A spin-1 Coulomb problem with Weyl spin–orbit coupling, in a Zeeman field

In effective atomic units, H = ½p² + 1.5S·p − 0.2S_z − 1/r, with spin-1 matrices S. Enclose E, the lowest level with J_z = L_z + S_z = −1, in the 3D continuum.

Bounds, including intermediate ones, are rounded outwards (lower ones down, upper ones up), and each ε up to which W ≥ 0 is proved is rounded down. Gaps and percentages come from the printed numbers.

Without the attraction, H₀ has the lowest band ½p² − √((1.5p_x)² + (1.5p_y)² + (1.5p_z − 0.2)²). At its minimum the spin lies along the field, and the energy is E₀ = −1.5²/2 − 0.2 = −1.325.

Absorbing the coupling into a matrix gauge field costs at most (2.25 + 2.25)/2, so the diamagnetic inequality gives E ≥ −0.5 − 2.25 − 0.2 = −2.95. Giving 0.195p² to the attraction puts its lowest level in this sector, n = 1, at −0.5/0.39. Then the band of H₀ − 0.195p² starts at −1.5²/1.22 − 0.2 ≥ −2.0443. Together, E ≥ −3.3264. From above, the trial function e^(−λr) with nℓ, m, spin = 1s, 0, −1 has ⟨H⟩ = 0.5λ² − λ + 0.2, and λ = 1 gives E ≤ −0.3.

To prove E ≥ ε, show that H − ε has no negative eigenvalue. For a share t of the kinetic energy, write H − ε = [t(p² + λ²)/2 − 1/r] + W. The bracket is diagonal in the Sturmians, which are Coulomb functions with the common exponent λ and ⟨1/r⟩ = 1, here times i^ℓ. Its entries are tλn − 1, with n = radial nodes + ℓ + 1, so only the first few are negative. If W ≥ 0, then W ≥ WP(PWP)⁻¹PW for any projector P (Aronszajn), and with P on a few Sturmians that leaves a finite matrix. For one function φ, with w = ⟨s, Wφ⟩ on each Sturmian s, the determinant changes sign, so that one negative eigenvalue is lifted, if ⟨φ, Wφ⟩ + Σw²/(tλn − 1) < 0. Sturmians left out of a table have w = 0.

Take t = 0.31, λ = 2.2 and ε = −2.59. Then the band of H₀ − 0.155p² starts at −1.5²/1.38 − 0.2 = −421/230. That is at least ε + tλ²/2 = −1.8398, so W ≥ 0. For the single Sturmian φ with nℓ, m, spin = 1s, 0, −1,
  Wφ = [1.518/r + 0.17 + 1.5S·p − 0.2S_z]φ.
The table has each operator's element between s and φ at λ = 1. By scaling, w is their sum with the weights 0.17/2.2 ≈ 0.077273, 1.5 and −0.2/2.2 ≈ −0.090909, plus 1.518 for s = φ.
s (nℓ, m, spin) | overlap | S·p | S_z | w | tλn − 1 | w²/(tλn − 1)
1s, 0, −1 | 1 | 0 | −1 | 1.686 | −0.318 | −8.939
2s, 0, −1 | −√2/2 | 0 | √2/2 | −0.1189 | 0.364 | 0.03884
2p, 0, −1 | 0 | −√2/2 | 0 | −1.061 | 0.364 | 3.093
2p, −1, 0 | 0 | √2/2 | 0 | 1.061 | 0.364 | 3.093
The last column and ⟨φ, Wφ⟩ = 1.686 add up to −1.0 < 0. That lifts the bracket's only negative entry, so E ≥ −2.59.

A mixture φ = Σ c·s does better, at t = 0.27, λ = 2 and ε = −2.32. Then the band of H₀ − 0.135p² starts at −1.5²/1.46 − 0.2 ≥ −1.74110. That covers ε + tλ²/2 = −1.78. With ⟨X⟩ for ⟨s, Xφ⟩ at λ = 2,
  w = ⟨s, Wφ⟩ = 1.46·n·c + 0.32⟨1⟩ + 1.5⟨S·p⟩ − 0.2⟨S_z⟩.
s (nℓ, m, spin) | c | ⟨1⟩ | ⟨S·p⟩ | ⟨S_z⟩ | w | tλn − 1 | w²/(tλn − 1)
1s, 0, −1 | 20 | 9.646 | −8.485 | −9.646 | 21.49 | −0.46 | −1004
2s, 0, −1 | 1 | −6.071 | 0 | 6.071 | −0.2369 | 0.08 | 0.70
2p, 0, −1 | 6 | 6.00000 | −14.1421 | −6.00000 | −0.5732 | 0.08 | 4.1
2p, −1, 0 | −6 | −6.0000 | 14.142 | 0 | 1.773 | 0.08 | 39.29
3s, 0, −1 | 0 | −0.6124 | 4.899 | 0.6124 | 7.030 | 0.62 | 79.71
3p, 0, −1 | 0 | −3.000 | −1.000 | 3.000 | −3.060 | 0.62 | 15.10
3p, −1, 0 | 0 | 3.000 | 1.000 | 0 | 2.460 | 0.62 | 9.761
3d, 0, −1 | 0 | 0 | −3.464 | 0 | −5.196 | 0.62 | 43.55
3d, −1, 0 | 0 | 0 | 6.000 | 0 | 9.000 | 0.62 | 130.6
3d, −2, +1 | 0 | 0 | −8.485 | 0 | −12.73 | 0.62 | 261.4
Here Σ cw = 415.5 and the last column sums to −419.8. Their total is negative, so E ≥ −2.32.

Now P takes all Sturmians with n ≤ N. The upper bound is Rayleigh–Ritz's in the same shells, with its own λ, and both are checked in interval arithmetic.
N | functions | λ | t | lower | upper | gap/binding | seconds, given λ
1 | 1 | 2.2 | 0.31 | −2.59 | −0.3 | 3.4 | 0.009
2 | 4 | 2 | 0.27 | −2.29 | −1.53 | 1.1 | 0.009
3 | 10 | 2 | 0.22 | −2.11 | −1.944 | 0.24 | 0.009
5 | 31 | 2 | 0.2 | −2.0127 | −2.0013 | 0.017 | 0.01
7 | 64 | 2 | 0.199 | −2.00552 | −2.00488 | 9.4e-4 | 0.02
10 | 136 | 2 | 0.19 | −2.0051201 | −2.0051118 | 1.2e-5 | 0.03
14 | 274 | 2 | 0.19 | −2.005114879 | −2.005114856 | 3.4e-8 | 0.08
The binding energy obeys 0.680114856 ≤ E₀ − E ≤ 0.680114879, and relative gaps use its lower end. The earlier lower bounds fall short of the best upper one by 139% (diamagnetic inequality), 194% (shared kinetic energy), 86% (one-function projection) and 46% (mixture).

Perturbation theory from −1/2 adds 0.2 at first order, and −2.25 (ℓ = 1) at second order. Its total, −2.550, is below the best lower bound by 80% of the binding energy.

Keeping only the lowest angular momenta, at N = 10 and the same λ, with t searched afresh:
max ℓ | its weight in ψ at N = 14 (uncertified) | lower | upper
0 | 0.4183 | −2.54 | −0.2
1 | 0.4456 | −2.29 | −1.61
2 | 0.1314 | −2.020 | −1.9989
3 | 0.0045 | −2.00530 | −2.00494
4 | 1.1e-4 | −2.0051219 | −2.0051084

At N = 10 and λ = 2, a small t leaves more Sturmians with tλn < 1, and a large t makes W ≥ 0 fail sooner:
t | 1/(tλ) | W ≥ 0 is proved up to ε = | lower
0.02 | 25.0 | −1.3880 | none found
0.05 | 10.0 | −1.4843 | −2.00557
0.1 | 5.00 | −1.6500 | −2.005137
0.19 | 2.63 | −1.9689 | −2.0051201
0.38 | 1.32 | −2.7746 | −2.775

The best Ritz function's moments (uncertified), with the first trial's in brackets, are ⟨1/r⟩ ≈ 1.34 (1.00), ⟨r⟩ ≈ 1.06 (1.50), ⟨S·p⟩ ≈ −1.90 (0) and ⟨S_z⟩ ≈ −0.456 (−1.00).

Other levels, bounded the same way:
sector | level | lower | upper | level − E ≥ | ≤
J_z = 1 | 1 | −2.25236 | −2.25234 | −0.24725 | −0.24722
J_z = 0 | 1 | −2.13263 | −2.13262 | −0.12752 | −0.12750
J_z = 2 | 1 | −1.74095 | −1.74093 | 0.26416 | 0.26419

The sector's lowest level of H + gS_z is concave in g, and its slope is the mean ⟨S_z⟩. So the chords between lower bounds at ±g and E ≤ −2.005114856 enclose that mean.
g | lower at g | lower at −g | mean ≥ | ≤
0.06 | −2.034471384 | −1.980084559 | −0.490 | −0.417
0.006 | −2.007870954 | −2.002401858 | −0.4594 | −0.4521
0.0006 | −2.005388564 | −2.004841624 | −0.45618 | −0.45538